The Neumann gap of a polyomino of 16 squares

· A B C ·
D E F G H
I J K L M
N · O P ·

With ∂ψ/∂n = 0 on the boundary of these 16 unit squares, the continuum −∇² has λ₁ = 0. Bound λ₂. Does the Payne–Weinberger bound for convex regions survive?

Bounds are rounded outwards (lower ones down, upper ones up). Widths come from the printed bounds.

Let m be the mean of ψ on a square. Over adjacent pairs, Σ(m − m′)² ≤ ∫|∇ψ|², and the variance within the squares is at most ∫|∇ψ|²/π². Adding the variances between and within them gives 1/λ₂ ≤ 1/a + 1/π², where a is the gap of the squares' graph Laplacian.

Dropping AE, CG, IJ, JK, KL, LM and OP leaves a tree. Join every pair of squares by its path. By Cauchy–Schwarz, 16/a is at most the largest total length of the paths through one link.

link | smaller side | sizes | each side's summed distances to it | total length
EF | DEIJN | 5, 11 | 7, 19 | 5×11 + 11×7 + 5×19 = 227
FG | GHLMP | 5, 11 | 6, 20 | 5×11 + 11×6 + 5×20 = 221
DE | DIN | 3, 13 | 3, 31 | 3×13 + 13×3 + 3×31 = 171
BF | ABC | 3, 13 | 2, 26 | 3×13 + 13×2 + 3×26 = 143
DI | IN | 2, 14 | 1, 44 | 2×14 + 14×1 + 2×44 = 130
GH | HM | 2, 14 | 1, 34 | 2×14 + 14×1 + 2×34 = 110
GL | LP | 2, 14 | 1, 34 | 2×14 + 14×1 + 2×34 = 110
FK | KO | 2, 14 | 1, 28 | 2×14 + 14×1 + 2×28 = 98
IN | N | 1, 15 | 0, 58 | 15 + 58 = 73
HM | M | 1, 15 | 0, 48 | 15 + 48 = 63
LP | P | 1, 15 | 0, 48 | 15 + 48 = 63
KO | O | 1, 15 | 0, 42 | 15 + 42 = 57
AB | A | 1, 15 | 0, 40 | 15 + 40 = 55
BC | C | 1, 15 | 0, 40 | 15 + 40 = 55
EJ | J | 1, 15 | 0, 36 | 15 + 36 = 51

So a ≥ 16/227 and λ₂ ≥ 0.0699. The full Laplacian has the diagonal (2, 3, 2, 2, 4, 4, 4, 2, 3, 3, 4, 4, 2, 1, 2, 2). With 0.314 taken off it, the pivots are 1.69, 2.09, 1.21, 1.69, 2.27, 2.16, 1.74, 1.11, 1.79, 0.518, −4.55, 5.95, 1.28, 0.183, 1.45, 0.0058. Only K's is negative, so a > 0.314 and λ₂ ≥ 0.304. From above, try a bilinear ψ with these corner values:

  ·   4   2  −4  −7   ·
 14   9   2  −5 −10 −14
 16  12   3  −6 −12 −14
 21  17   0  −8 −12 −14
 23  24  −7  −8 −10   ·

Summed from A to P, ∫|∇ψ|² = (184 + 256 + 124 + 160 + 412 + 388 + 196 + 64 + 246 + 1084 + 472 + 160 + 24 + 160 + 244 + 64)/6 = 2119/3, ∫ψ² = (736 + 184 + 1582 + 5932 + 1726 + 274 + 2548 + 5656 + 9924 + 2830 + 508 + 3328 + 6096 + 16330 + 1300 + 3280)/36 = 31117/18 and ∫ψ = −5/4. Without its mean, ψ gives λ₂ ≤ 0.409. On triangles of diameter h, Crouzeix–Raviart elements with Liu's correction, and conforming linear ones, give these lower and upper bounds:

h | edges | lower | upper | width/upper | time
1 | 106 | 0.336 | 0.411 | 18% | 8 ms
1/2 | 404 | 0.356 | 0.385 | 7.5% | 20 ms
1/4 | 1576 | 0.364 | 0.376 | 3.2% | 40 ms
1/8 | 6224 | 0.3680 | 0.3721 | 1.1% | 0.3 s (also bounding λ₃ to λ₆)

The farthest corners are 5 apart across and 3 in height. For a convex region, Payne and Weinberger would give λ₂ ≥ π²/34 = 0.290. Here it happens to hold, since λ₂ ≥ 0.3680.